Charge transfer with five strictly correlated electrons on 7 sites of a triangular lattice

A finite lattice model has five electrons, at most two per site. Along two unit vectors at 60°, the sites are A (1,0), B (2,0), C (1,1), D (2,1), E (0,2), F (2,2), G (3,2):

  A B
   C D
  E   F G

The Coulomb pair energy 100/r is rounded to w = 100, 58, 50, 38, 33, 29 at squared distances r² = 1, 3, 4, 7, 9, 12. A pair on one site has w = 200. For 0 ≤ x ≤ 1 the mean occupations are ρ = A 0.25 + x, B 0.8, C 1.3 − x, D 1.5 − x, E 0.45, F 0.7, G x. A plan is a mixture of configurations (lists of occupied sites) with these means, and V(x) is the least mean repulsion of any plan.

The pair energies are
    A   B   C   D   E   F   G
A 200 100 100  58  58  38  29
B     200 100 100  50  50  38
C         200 100 100  58  38
D             200  58 100  58
E                 200  50  33
F                     200 100
G                         200

Lower bounds. For a potential u on the sites, let c be the least of repulsion minus summed u over the 266 configurations. Averaging over a plan gives V(x) ≥ c + Σ u_i ρ_i(x), a line of slope u_A + u_G − u_C − u_D. Each u below is optimal at the stated x, and a configuration that attains c is in brackets.
1. At x = 0, u = (112, 205, 274, 313, 74, 113, 0) has c = 804 − 1017 = −213 (ABCDF) and Σuρ = 1130.1 − 475x, so V ≥ 917.1 − 475x.
2. At x = 1, u = (184, 130, 113, 116, 8, 80, 0) has c = 722 − 578 = 144 (AABFG) and Σuρ = 530.5 − 45x, so V ≥ 674.5 − 45x.
3. Lines 1 and 2 cross at x ≈ 0.56, where u = (82, 125, 178, 153, 36, 83, 0) has c = 804 − 621 = 183 (ABCDF) and Σuρ = 655.7 − 249x, so V ≥ 838.7 − 249x.
4. Lines 1 and 3 cross at x ≈ 0.35, where u = (62, 125, 166, 211, 24, 91, 0) has c = 804 − 655 = 149 (ABCDF) and Σuρ = 722.3 − 315x, so V ≥ 871.3 − 315x.
5. Lines 2 and 3 cross at x ≈ 0.80, where u = (171, 122, 142, 150, 3, 80, 0) has c = 850 − 714 = 136 (AACDF) and Σuρ = 607.3 − 121x, so V ≥ 743.3 − 121x.
6. Lines 1 and 4 cross at x ≈ 0.29, where u = (112, 205, 271, 291, 74, 91, 0) has c = 804 − 970 = −166 (ABCDF) and Σuρ = 1077.8 − 450x, so V ≥ 911.8 − 450x.
7. Lines 3 and 4 cross at x ≈ 0.49, where u = (62, 125, 158, 203, 16, 83, 0) has c = 804 − 631 = 173 (ABCDF) and Σuρ = 690.7 − 299x, so V ≥ 863.7 − 299x.
8. Lines 3 and 5 cross at x ≈ 0.75, where u = (79, 122, 172, 150, 33, 80, 0) has c = 721 − 523 = 198 (ABCDG) and Σuρ = 636.8 − 243x, so V ≥ 834.8 − 243x.
9. Lines 2 and 5 cross at x ≈ 0.91, where u = (142, 88, 113, 116, 8, 80, 0) has c = 716 − 488 = 228 (AADEF) and Σuρ = 486.4 − 87x, so V ≥ 714.4 − 87x.
10. Lines 1 and 6 cross at x ≈ 0.21, where u = (112, 205, 274, 294, 74, 94, 0) has c = 804 − 979 = −175 (ABCDF) and Σuρ = 1088.3 − 456x, so V ≥ 913.3 − 456x.

Upper bounds. At both ends, and wherever the highest line changes, a plan attains it:
x = 0: 0.3 BCCDF + 0.3 BCDDE + 0.2 ACDDF + 0.15 BCDEF + 0.05 ABCDF costs 0.3·966 + 0.3·966 + 0.2·912 + 0.15·766 + 0.05·804 = 917.1.
Lines 1 and 10, x = 3.8/19 = 0.2: 0.35 BCDEF + 0.25 ABCDF + 0.2 ACDDG + 0.1 BCCDF + 0.1 BCDDE costs 0.35·766 + 0.25·804 + 0.2·799 + 0.1·966 + 0.1·966 = 822.1.
Lines 10 and 6, x = 1.5/6 = 0.25: 0.4 BCDEF + 0.3 ABCDF + 0.2 ACDDG + 0.05 BCCDG + 0.05 BCDDE costs 0.4·766 + 0.3·804 + 0.2·799 + 0.05·872 + 0.05·966 = 799.3.
Lines 6 and 4, x = 40.5/135 = 0.3: 0.35 ABCDF + 0.35 BCDEF + 0.2 ACDDG + 0.1 BCDEG costs 0.35·804 + 0.35·766 + 0.2·799 + 0.1·675 = 776.8.
Lines 4 and 7, x = 7.6/16 = 0.475: 0.35 ABCDF + 0.275 BCDEG + 0.175 ABDEF + 0.175 ACDFG + 0.025 ACDDG costs 0.35·804 + 0.275·675 + 0.175·662 + 0.175·679 + 0.025·799 = 721.675.
Lines 7 and 3, x = 25/50 = 0.5: 0.3 ABCDF + 0.25 BCDEG + 0.2 ABDEF + 0.2 ACDFG + 0.05 ABCDG costs 0.3·804 + 0.25·675 + 0.2·662 + 0.2·679 + 0.05·721 = 714.2.
Lines 3 and 8, x = 3.9/6 = 0.65: 0.35 ABDEF + 0.2 ABCDG + 0.2 ACDFG + 0.15 ABCFG + 0.1 BCDEG costs 0.35·662 + 0.2·721 + 0.2·679 + 0.15·651 + 0.1·675 = 676.85.
Lines 8 and 5, x = 91.5/122 = 0.75: 0.25 ABCFG + 0.25 ABDEF + 0.2 ABDEG + 0.2 ACDFG + 0.1 ABCDG costs 0.25·651 + 0.25·662 + 0.2·582 + 0.2·679 + 0.1·721 = 652.55.
Lines 5 and 9, x = 28.9/34 = 0.85: 0.35 ABCFG + 0.3 ABDEG + 0.15 ABDEF + 0.1 AADFG + 0.1 ACDFG costs 0.35·651 + 0.3·582 + 0.15·662 + 0.1·708 + 0.1·679 = 640.45.
Lines 9 and 2, x = 39.9/42 = 0.95: 0.35 ABCFG + 0.3 ABDEG + 0.2 AADFG + 0.1 ABEFG + 0.05 ABDEF costs 0.35·651 + 0.3·582 + 0.2·708 + 0.1·546 + 0.05·662 = 631.75.
x = 1: 0.3 ABCFG + 0.3 ABDEG + 0.2 AADFG + 0.15 ABEFG + 0.05 AABFG costs 0.3·651 + 0.3·582 + 0.2·708 + 0.15·546 + 0.05·722 = 629.5.
Mixing neighbouring plans attains it in between, so V is exact throughout. Its greatest sag below its end-to-end chord is 59.1, and relative to that the largest gap was 83% with 2 lines, 16% with 3, 13% with 4, 3.2% with 5 to 8 and 0.39% with 9.

At a kink two potentials are optimal, so their difference stops a combination of counts n from fluctuating:
x | slope | in every optimal plan
0.2 | −475 → −456 | n(DF) = 2
0.25 | −456 → −450 | n(CDF) = 3
0.3 | −450 → −315 | 16n(FG) + 6n(AE) − 5n(C) = 17, and also n(C) = 1
0.475 | −315 → −299 | n(ABG) = 2
0.5 | −299 → −249 | 2n(ACE) − 5n(D) = −1
0.65 | −249 → −243 | n(G) − n(C) = 0
0.75 | −243 → −121 | 46n(A) − 15n(CE) = 31
0.85 | −121 → −87 | 39n(E) + 34n(FG) + 5n(AC) = 78, and also n(EFG) = 2
0.95 | −87 → −45 | n(AB) = 2
For any bias b between −450 and −315, V(x) − bx is least at x = 0.3.